Three electrons in a double well, in one dimension

Three electrons (ħ = m = 1) move in the continuum on the whole line, in the potential v(x) = −5/cosh²(x + 1.5) − 5/cosh²(x − 1.5). They have the softened Coulomb repulsion w(r) = 1/√(r² + 0.25). E is the lowest doublet, and E′ the lowest quartet.

Bounds, including those on v and orbital energies, are rounded outwards (lower ones down, upper ones up). Gaps come from the printed numbers.

Cutting the line at ±8 with Neumann conditions can only lower E, and v ≥ −0.001 outside. With one, two or three electrons out there, their repulsion dropped and the rest bounded as below, the energy is at least −7.110 − 0.001 = −7.111, −3.761 − 2 × 0.001 = −3.763 or −3 × 0.001 = −0.003. So a lower bound for |x| < 8 holds on the whole line, up to −7.111.

Inside the cuts, orbitals 1 to 5 have energies of at least −3.761, −3.700, −1.850, −1.343, −0.407. Dropping w gives E ≥ −2 × 3.761 − 3.700 = −11.222.

A preliminary trial state gives E ≤ −9.12. Bazley's inequality w ≥ P[P(w + c)⁻¹P]⁻¹P − c holds for any projection P and shift c > 0. If P keeps the orbital products with energy under the cutoff −9.12 + 3c, all others stay at or above −9.12, and a finite matrix gives the bound. Projected singly, the pairs in the orbitals (1,1,2), even or odd under exchange, would trade means for harmonic means:
pair | number | ⟨w⟩ | 1/⟨1/(w + 0.5)⟩ − 0.5
(1,1) even | 1 | 0.892 | 0.662
(1,2) odd | 1.5 | 0.895 − 0.537 ≈ 0.358 | 0.348
(1,2) even | 0.5 | 0.895 + 0.537 ≈ 1.432 | 1.321
First order is about −11.222 + 0.892 + 1.5 × 0.358 + 0.5 × 1.432 ≈ −9.077. The cutoff −7.62 keeps 14 doublets and gives −9.184. The best trial state's main configurations in the first eight orbitals have these uncertified weights.
orbitals | energy | in that matrix's lowest state | in the best trial state
(1,1,2) | −2 × 3.761 − 3.700 = −11.222 | 0.9911 | 0.9836
(1,2,5) | −3.761 − 3.700 − 0.407 = −7.868 | 0.0031 | 0.0048
(1,2,3) | −3.761 − 3.700 − 1.850 = −9.311 | 0.0034 | 0.0035
(1,1,4) | −2 × 3.761 − 1.343 = −8.865 | 0.0024 | 0.0026
(1,3,4) | −3.761 − 1.850 − 1.343 = −6.954 | left out | 0.0016
(2,3,3) | −3.700 − 2 × 1.850 = −7.400 | left out | 0.0014
(2,4,4) | −3.700 − 2 × 1.343 = −6.386 | left out | 0.0006
all others | – | under 0.0005 | 0.0019

Rayleigh–Ritz with walls at ±8 gives upper bounds, and gaps are relative to w's effect, 2.10.
c | cutoff | Neumann states | lower | upper | gap | time
0.5 | −7.62 | 14 | −9.184 | −9.102 | 3.9% | 40 ms
1 | −6.12 | 49 | −9.148 | −9.120 | 1.3% | 50 ms
2 | −3.12 | 217 | −9.1337 | −9.1244 | 0.44% | 90 ms
3 | −0.12 | 611 | −9.1298 | −9.1260 | 0.18% | 0.33 s
So −9.1298 ≤ E ≤ −9.1260. Removing electrons in turn (the least spin is lowest, by Lieb–Mattis) leaves two electrons in [−7.10950, −7.10949], costing 2.01650 to 2.02031, then one electron in [−3.76062, −3.76061], costing 3.34887 to 3.34889.

The same method encloses the other state.
state | bound without w (inside the cuts) | main orbitals and weight | lower | upper | minus E
lowest quartet | −9.311 | (1,2,3), 98% | −7.69837 | −7.69789 | [1.42763, 1.43191]

Other repulsions give:
w | E | E′ − E
0.1/√(r² + 0.25) | [−11.00679, −11.00667] | [1.86202, 1.86220]
0.25/√(r² + 0.25) | [−10.68789, −10.68735] | [1.78806, 1.78887]
0.5/√(r² + 0.25) | [−10.1619, −10.1602] | [1.66581, 1.66831]
1.5/√(r² + 0.25) | [−8.131, −8.119] | [1.184, 1.209]